Enclosing the natural occupation numbers of chloramine

Chloramine, NH₂Cl, has the mirror plane yz, with z pointing from N to Cl and the NH₂ bisector tilted by ω from −z towards +y. It has N–H = 1.02 Å, N–Cl = 1.77 Å, ∠HNH = 105° and ω = 67°. Ĥ is the Coulomb Hamiltonian of 14 electrons (12 more are frozen) in 10 orbitals: 6a′² 7a′² 2a″² 8a′² 9a′² 3a″² 10a′² of Hartree–Fock (RHF) in cc-pVDZ, and the 3 virtual combinations closest to the STO-3G space. Its rounded integrals define a finite-basis problem, not the continuum one. Energies are in mEh, with totals counted from E(RHF) = −515.072 Eh. The Fock levels are 6a′ −1231 (50% on N), 7a′ −1011 (65% on Cl), 2a″ −690 (56% on N), 8a′ −598 (49% on N), 9a′ −527 (54% on Cl), 3a″ −452 (94% on Cl), 10a′ −409 (60% on Cl), 11a′ 257 (52% on N), 12a′ 559 (59% on H) and 4a″ 579 (59% on H). Percentages are uncertified weights of orbitals on sets of like atoms and, below, of vectors in excitations i → a of the RHF determinant (only the largest are listed).

ψ is the lowest of 2528 ¹A′ states (in Cs), and n₁ ≥ … ≥ n₁₀ are the eigenvalues of its spin-summed one-electron density matrix. Given sharp floors L under its energy and β under the next level, bound them from the energies E and occupations of trial states φ: configuration interaction truncated by excitation rank. Bounds are rounded outwards. Widths are taken from the printed bounds; other table entries, intermediate steps and diagnostics use unrounded values.

As an exception, sums of occupations come from their rounded bounds. The margin (±) from Weyl's inequality is rounded up.

The second ¹A′ level (90% 10a′ → 11a′), rounded down, is β = 194. A verified Cholesky factorization of Ĥ − β plus a rank-one term proves that only ψ lies below it (this step needs the whole matrix, and is not timed below). A converged Temple bound gives L ≈ −76.792. By Eckart, the angle between φ and ψ has sin²θ ≤ (E − L)/(β − L). Half of any orbital's occupation is a probability, sin²α, and no measurement separates two states by more than their angle, so α moves by at most θ. By min–max this holds for each n_k.

CISD lies 2.8623 above L, so θ ≤ arcsin √(2.8623/270.792) ≈ 0.1030. Its n₈ = 0.0441 has α = 0.1490, so ψ's lies between 2 sin²(0.1490 − θ) and 2 sin²(0.1490 + θ), in [0.004, 0.125]. Its n₇ = 1.9600 has α = 1.4289, so ψ's lies between 2 sin²(1.4289 − θ) and 2 sin²(1.4289 + θ), in [1.882, 1.997]. Weyl's inequality with the trace distance gives only n₈ = 0.0441 ± 0.206, which does not even prove it positive. The last column divides by the uncertified true n₈ = 0.0498.
φ | dimension | ms to find φ | E − L | θ ≤ | true θ (uncertified) | n₇ of φ | of ψ | n₈ of φ | of ψ | width/n₈
RHF | 1 | <0.1 | 76.8 | 0.562 | 0.22 | 2 | [1.432, 2] | 0 | [0, 0.568] | 11
CISD | 136 | 2 | 2.86 | 0.103 | 0.033 | 1.9600 | [1.882, 1.997] | 0.0441 | [0.004, 0.125] | 2.4
CISDT | 604 | 42 | 2.40 | 0.0943 | 0.029 | 1.9591 | [1.889, 1.996] | 0.0453 | [0.006, 0.118] | 2.2
CISDTQ | 1528 | 640 | 0.0301 | 0.0106 | 0.0027 | 1.9549 | [1.948, 1.961] | 0.0497 | [0.043, 0.057] | 0.28
CISDTQ5 | 2268 | 2300 | 0.0185 | 0.00826 | 0.0020 | 1.9549 | [1.9498, 1.9597] | 0.0497 | [0.044, 0.055] | 0.22

With CISDTQ5's θ ≤ 0.00826:
occupation | φ's natural orbital | in φ | α | in ψ
n₁ | 46% 10a′ | 1.9995 | 1.5556 | [1.9988, 2]
n₂ | 91% 3a″ | 1.9994 | 1.5540 | [1.9987, 1.9999]
n₃ | 55% 7a′ | 1.9993 | 1.5515 | [1.9984, 1.9998]
n₄ | 31% 10a′ | 1.9948 | 1.5196 | [1.9929, 1.9964]
n₅ | 31% 6a′ | 1.9802 | 1.4712 | [1.9768, 1.9834]
n₆ | 91% 2a″ | 1.9742 | 1.4569 | [1.9703, 1.9778]
n₇ | 50% 8a′ | 1.9549 | 1.4201 | [1.9498, 1.9597]
n₈ | 99% 11a′ | 0.0497 | 0.1583 | [0.044, 0.055]
n₉ | 100% 4a″ | 0.0253 | 0.1127 | [0.0217, 0.0292]
n₁₀ | 99% 12a′ | 0.0227 | 0.1067 | [0.0193, 0.0264]

The weak occupations, from n₈ on, add up to [0.085, 0.111], while 14 less the others gives [0.083, 0.115]. Between 0.02 and 1.98, a common rule for choosing active orbitals, lie n₆ to n₉, and n₅ and n₁₀ remain undecided. Lowering L by 0.1 would widen n₈ to [0.037, 0.064], by 1 to [0.018, 0.095] and by 10 to [0, 0.234].

Varying N–Cl, with new orbitals, CISDTQ5 gives:
N–Cl | E − L | β − L | θ ≤ | n₇ of φ | of ψ | n₈ of φ | of ψ
1.50 Å | 0.00890 | 432 | 0.00454 | 1.9747 (2a″) | [1.9725, 1.9767] | 0.0250 (4a″) | [0.0230, 0.0271]
1.77 Å | 0.0185 | 271 | 0.00826 | 1.9549 (8a′) | [1.9498, 1.9597] | 0.0497 (11a′) | [0.044, 0.055]
2.10 Å | 0.0369 | 160 | 0.0152 | 1.8899 (9a′) | [1.875, 1.904] | 0.1162 (11a′) | [0.102, 0.131]
2.40 Å | 0.0576 | 98 | 0.0243 | 1.7949 (10a′) | [1.764, 1.824] | 0.2111 (11a′) | [0.182, 0.242]
2.80 Å | 0.0832 | 52 | 0.0401 | 1.6354 (10a′) | [1.571, 1.696] | 0.3692 (11a′) | [0.309, 0.434]

So n₈ rises at each step from 1.50 Å to 2.80 Å.